Sturmian bounds for HeH₄⁵⁺ as a piece of the body-centred cubic lattice

Nuclei 1–5, of charges 1, 1, 2, 1, 1, are fixed at (0,0,1), (1,1,0), (1,1,2), (1,1,4) and (2,2,3), in units of 1.5/√3. An electron in ℝ³, at distances r₁, …, r₅ from them, has H = −½Δ − 1/r₁ − 1/r₂ − 2/r₃ − 1/r₄ − 1/r₅ in atomic units. We enclose its ground energy E.

Bounds are rounded outwards (lower ones down, upper ones up), and the ratios Mv/v up for E's lower bound and down for its upper one. Gaps and percentages of −E come from the printed bounds.

The point group C₂h makes the sites within {1,5} and {2,4} equivalent. The table gives the distances Rᵢⱼ, the potential of the other charges Zⱼ, and ⟨H⟩ (rounded up) in each nucleus's own 1s orbital. Distances, overlaps and matrices are shown rounded, but used unrounded.
site | to 1 | to 2 | to 3 | to 4 | to 5 | Σ Zⱼ/Rᵢⱼ | 1s energy
1 | 0 | 1.5 | 1.5 | 2.87 | 3 | 2.68 | −2.92
2 | 1.5 | 0 | 1.73 | 3.46 | 2.87 | 2.46 | −2.77
3 | 1.5 | 1.73 | 0 | 1.73 | 1.5 | 2.49 | −4.46
Site 3 gives E ≤ −4.46, and merging all 6 units of charge gives E ≥ −18.

In the inner product of −½Δ + k²/2, k/rᵢ = Σₙ Pᵢₙ/n, where Pᵢₙ projects on the n² Sturmians of shell n about site i (hydrogen orbitals, all with exponent k). So H ≥ −k²/2 exactly when K = Σ ZᵢPᵢₙ/n is at most k (Birman–Schwinger). Past shell N, replacing 1/n by 1/(N+1) raises K and gives a lower bound on E, while replacing it by 0 gives an upper bound. As Σₙ Pᵢₙ = 1, either leaves a finite matrix.

For N = 1, K ≤ 3 + ½Σ ZᵢPᵢ₁, and that sum's nonzero eigenvalues are those of Mᵢⱼ = S(Rᵢⱼ)Zⱼ, with the overlap S(R) = (1+kR)e^(−kR). For a positive v, the top one lies between the least and greatest (Mv)ᵢ/vᵢ (Collatz–Wielandt). At k = 4.1, S(1.5) = 0.015, S(1.73) = 0.0067 and the rest are under 0.0005. Here are M, with its columns summed over equivalent sites, and a v:
M | 1,5 | 2,4 | 3 | v | Mv/v
1 | 1.000 | 0.015 | 0.031 | 1 | 1.046
2 | 0.015 | 1.000 | 0.013 | 1 | 1.029
3 | 0.031 | 0.013 | 2 | 1 | 2.044
So K ≤ 3 + 2.044/2 ≤ 4.1, and E ≥ −8.405.
For the upper bound, K ≥ Σ ZᵢPᵢ₁. At k = 2.15, S(1.5) = 0.168, S(1.73) = 0.114, S(2.87) = 0.015, S(3) = 0.012 and S(3.46) = 0.0049. Here are M, with its columns summed over equivalent sites, and a v:
M | 1,5 | 2,4 | 3 | v | Mv/v
1 | 1.012 | 0.183 | 0.336 | 4 | 2.156
2 | 0.183 | 1.005 | 0.228 | 3 | 2.161
3 | 0.336 | 0.228 | 2 | 12 | 2.168
So K reaches 2.156 ≥ 2.15, and E ≤ −2.31125.

More shells, with k tuned, give these bounds in interval arithmetic. Only functions invariant under C₂h are needed, as the ground state is positive.
N | functions | tail 6/(N+1) | lower | upper | gap/(−E) | time
1 | 3 | 3 | −8.01 | −2.33 | 126% | 20 ms
2 | 10 | 2 | −5.64 | −3.03 | 58% | 10 ms
3 | 26 | 3/2 | −4.87 | −3.74 | 25% | 10 ms
4 | 50 | 6/5 | −4.66 | −4.20 | 10% | 20 ms
6 | 140 | 6/7 | −4.56 | −4.42 | 3.1% | 30 ms
8 | 300 | 2/3 | −4.527 | −4.465 | 1.4% | 60 ms
12 | 910 | 6/13 | −4.511 | −4.489 | 0.49% | 0.6 s
15 | 1704 | 3/8 | −4.508 | −4.494 | 0.31% | 2.6 s
From N = 8 to 15 the gap falls like N^−2.4. The upper bound passes site 3's −4.46 by N = 8. An uncertified Ritz calculation in 224 Gaussians gives −4.502.

A cut only misprices the weight beyond it. Here, uncertified, are the N = 15 trial state's weights ⟨Pᵢₙ⟩ in percent, the Gaussians' ⟨1/rᵢ⟩ = −∂E/∂Zᵢ, and the same derivative of the N = 2 lower bound.
site | n=1 | 2 | 3 | 4 | 5 | 6 | n>6 | ⟨1/rᵢ⟩ | at N=2
1 | 3.3 | 14.5 | 32.1 | 27.4 | 9.6 | 4.2 | 8.9 | 0.683 | 1.10
2 | 1.4 | 8.2 | 25.1 | 31.8 | 15.5 | 6.0 | 12.0 | 0.587 | 1.08
3 | 83.5 | 14.3 | 1.8 | 0.2 | 0.1 | <0.1 | 0.1 | 1.99 | 3.18
So ⟨−½Δ⟩ ≈ −4.502 + 2×0.683 + 2×0.587 + 2×1.99 ≈ 2.0. Cutting only some sites from 8 shells to 2 drops the lower bound from −4.527 to −5.004 for {2,4} (11% of −E), −4.892 for {1,5} (8.1%) and −4.530 for {3} (0.067%).

Taking one nucleus away, with the others fixed, releases its repulsion less the rise in E:
removed | N | new E | repulsion lost | net energy released
1 | 10 | [−3.868, −3.838] | [2.681, 2.682] | [2.011, 2.056]
2 | 10 | [−3.948, −3.919] | [2.458, 2.459] | [1.869, 1.913]
3 | 13 | [−2.0344, −2.0305] | [4.976, 4.977] | [2.498, 2.518]
Losing nucleus 3 provably releases most among these.